A one-dimensional cluster A₃BC with contact forces

The real line holds three bosons A of mass 1, one particle B of mass 3 and one particle C of mass 1. H = Σpᵢ²/2mᵢ + Σgᵢⱼδ(xᵢ − xⱼ) over ten pairs (ħ = 1), where g(AA) = −1, g(AB) = −2, g(AC) = −1 and g(BC) = 1. Is A₃BC stable, and where is the bottom E of its spectrum?

Decimal bounds, including those on the margin of stability, are rounded outwards (lower ones down, upper ones up). Percentages come from the printed bounds.

A pair of reduced mass μ has the cusp exp(−κ|x|), with κ = −μg: κ(AA) = 1 × 1/2 = 1/2, κ(AB) = 2 × 3/4 = 3/2, κ(AC) = 1 × 1/2 = 1/2 and κ(BC) = −1 × 3/4 = −3/4. So A₂ is bound at −½ × 1/2 × 1 = −1/4, AB is bound at −½ × 3/2 × 2 = −3/2 and AC is bound at −½ × 1/2 × 1 = −1/4.

Hall–Post: the internal kinetic energy is the sum of the pairs' relative ones with weights (mᵢ + mⱼ)/7, and each weight divides that pair's energy. Dropping the BC repulsion leaves E ≥ −3 × (1/4)/(2/7) − 3 × (3/2)/(4/7) − 3 × (1/4)/(2/7) = −105/8 = −13.1250.

Barta: E is at least the least Hψ/ψ of any positive ψ. The product ψ of the ten cusps cancels every δ, and decays in each gap at the rate a = Σκ of the pairs spanning it. With vᵢ = −∂ᵢ ln ψ/mᵢ, the ten orderings up to reflection have
ordering | a | v | Hψ/ψ = −Σ½mv² | probability, rounded to sum to 1
AAABC | 3, 5, 6, 3/4 | −3, −2, −1, 7/4, 3/4 | −95/8 | 0.0894
AAACB | 3, 5, 6, 15/4 | −3, −2, −1, 9/4, 5/4 | −95/8 | 0.0179
AABAC | 3, 5, 11/4, 3/4 | −3, −2, 3/4, 2, 3/4 | −77/8 | 0.1949
AABCA | 3, 5, 11/4, 3 | −3, −2, 3/4, −1/4, 3 | −95/8 | 0.0487
AACAB | 3, 5, 15/4, 15/4 | −3, −2, 5/4, 0, 5/4 | −77/8 | 0.0286
AACBA | 3, 5, 15/4, 3 | −3, −2, 5/4, 1/4, 3 | −95/8 | 0.0357
ABAAC | 3, 15/4, 11/4, 3/4 | −3, −1/4, 1, 2, 3/4 | −59/8 | 0.2599
ABACA | 3, 15/4, 11/4, 3 | −3, −1/4, 1, −1/4, 3 | −77/8 | 0.0650
ACAAB | 3, 11/4, 15/4, 15/4 | −3, 1/4, −1, 0, 5/4 | −59/8 | 0.0520
BAAAC | 15/4, 15/4, 11/4, 3/4 | −5/4, 0, 1, 2, 3/4 | −41/8 | 0.2079
The least value, in AAABC, AAACB, AABCA and AACBA, proves E ≥ −95/8 = −11.8750. The probabilities go as 1/Πa, and averaging with their unrounded values gives E ≤ −3839/456 ≤ −8.4188.

The v need not be a gradient. Squaring ∂ᵢ + mᵢvᵢ proves E ≥ −max Σ½mv² whenever the separation speeds of two neighbours, before and after their exchange, add up to at least −2g: 2 for AA, 4 for AB, 2 for AC and −2 for BC. The optimum rounds to this, with v reversed and negated in mirror images.
ordering | v | Σ½mv²
AAABC | −2.72, −1.72, −0.72, 1.47, 0.76 | 8.96775
AAACB | −2.68, −1.68, −0.68, 2.22, 0.93 | 8.99515
AABAC | −2.8, −1.8, 0.36, 2.17, 1.33 | 8.9733
AABCA | −2.66, −1.66, 0.69, −0.28, 2.56 | 8.94575
AACAB | −2.84, −1.84, 0.69, −0.21, 1.41 | 8.96785
AACBA | −2.66, −1.66, 1.21, 0.18, 2.56 | 8.97305
ABAAC | −2.83, −0.69, 1.15, 2.15, 1.6 | 8.9711
ABACA | −2.79, −0.5, 1.15, 0.28, 2.83 | 8.97195
ACAAB | −2.95, −0.59, −1.12, −0.12, 1.59 | 8.95185
BAAAC | −1.73, 0.13, 1.13, 2.13, 1.77 | 8.97115
In AABAC, for instance, AA has 2 × 1 = 2, AB has 2.16 + 1.84 = 4 with ABAAC, BA has 1.81 + 2.19 = 4 with AAABC and AC has −0.84 + 2.84 = 2 with AABCA. Hence E ≥ −8.99515.

For an upper bound, let the rate in a gap depend freely on the two groups that it separates: a = 2.9 for A–A₂BC, 4.4 for B–A₃C, 1.2 for C–A₃B, 4.8 for A₂–ABC, 4.3 for AB–A₂C, 3.2 for AC–A₂B and 5.7 for BC–A₃.
ordering | probability | v | Σ½mv² | contacts Σga
AAABC | 0.1068 | −2.9, −1.9, −0.9, 1.5, 1.2 | 10.51 | −2.9 − 4.8 − 11.4 + 1.2 = −17.9
AAACB | 0.0291 | −2.9, −1.9, −0.9, 1.3, 22/15 | 10.49 | −2.9 − 4.8 − 5.7 + 4.4 = −9
AABAC | 0.1902 | −2.9, −1.9, 8/15, 2, 1.2 | 9.157 | −2.9 − 9.6 − 6.4 − 1.2 = −20.1
AABCA | 0.0787 | −2.9, −1.9, 8/15, 0.3, 2.9 | 10.69 | −2.9 − 9.6 + 3.2 − 2.9 = −12.2
AACAB | 0.0386 | −2.9, −1.9, 0.5, −0.1, 22/15 | 9.367 | −2.9 − 4.8 − 4.3 − 8.8 = −20.8
AACBA | 0.0586 | −2.9, −1.9, 0.5, 7/15, 2.9 | 10.67 | −2.9 − 4.8 + 4.3 − 5.8 = −9.2
ABAAC | 0.2123 | −2.9, −7/15, 1.1, 2, 1.2 | 7.857 | −5.8 − 8.6 − 3.2 − 1.2 = −18.8
ABACA | 0.0879 | −2.9, −7/15, 1.1, 0.3, 2.9 | 9.387 | −5.8 − 8.6 − 3.2 − 2.9 = −20.5
ACAAB | 0.0579 | −2.9, −0.3, −1.1, −0.1, 22/15 | 8.087 | −2.9 − 3.2 − 4.3 − 8.8 = −19.2
BAAAC | 0.1399 | −22/15, 0.1, 1.1, 2, 1.2 | 6.557 | −8.8 − 4.3 − 3.2 − 1.2 = −17.5
The unrounded entries give E ≤ −8.7765, and sums of 3, 8 and 24 such functions, with identical particles told apart and then symmetrized, give −8.8355, −8.8520 and −8.8575 (1.8 s).

Against E ≤ −8.8575, relative gaps are 48% for Hall–Post, 34% for Barta and 1.3% for the unrounded v, whose bound is −8.9684 (20 ms). Dropping the BC repulsion lowers that to −9.822. Uncertified, the optimum's multipliers (and the trial state) give probability 0.177 (0.197) to ABAAC, 0.189 (0.195) to AABAC and 0.128 (0.118) to AAABC, the trial state's three likeliest orderings, while ⟨δ⟩ is 1.36 (1.35) for AA, 1.95 (1.95) for AB, 0.93 (0.90) for AC and 0.64 (0.74) for BC.

The same bound on the fragments gives thresholds of −31/4 for C + A₃B, at least −4.5125 for A + A₂BC, −17/4 for AC + A₂B, −5/2 for AB + A₂C, −5/2 for B + A₃C, at least −1.9006 for A₂ + ABC and −1 for BC + A₃. So A₃BC is stable, by at least 1.1075 and at most 1.2184, against C + A₃B.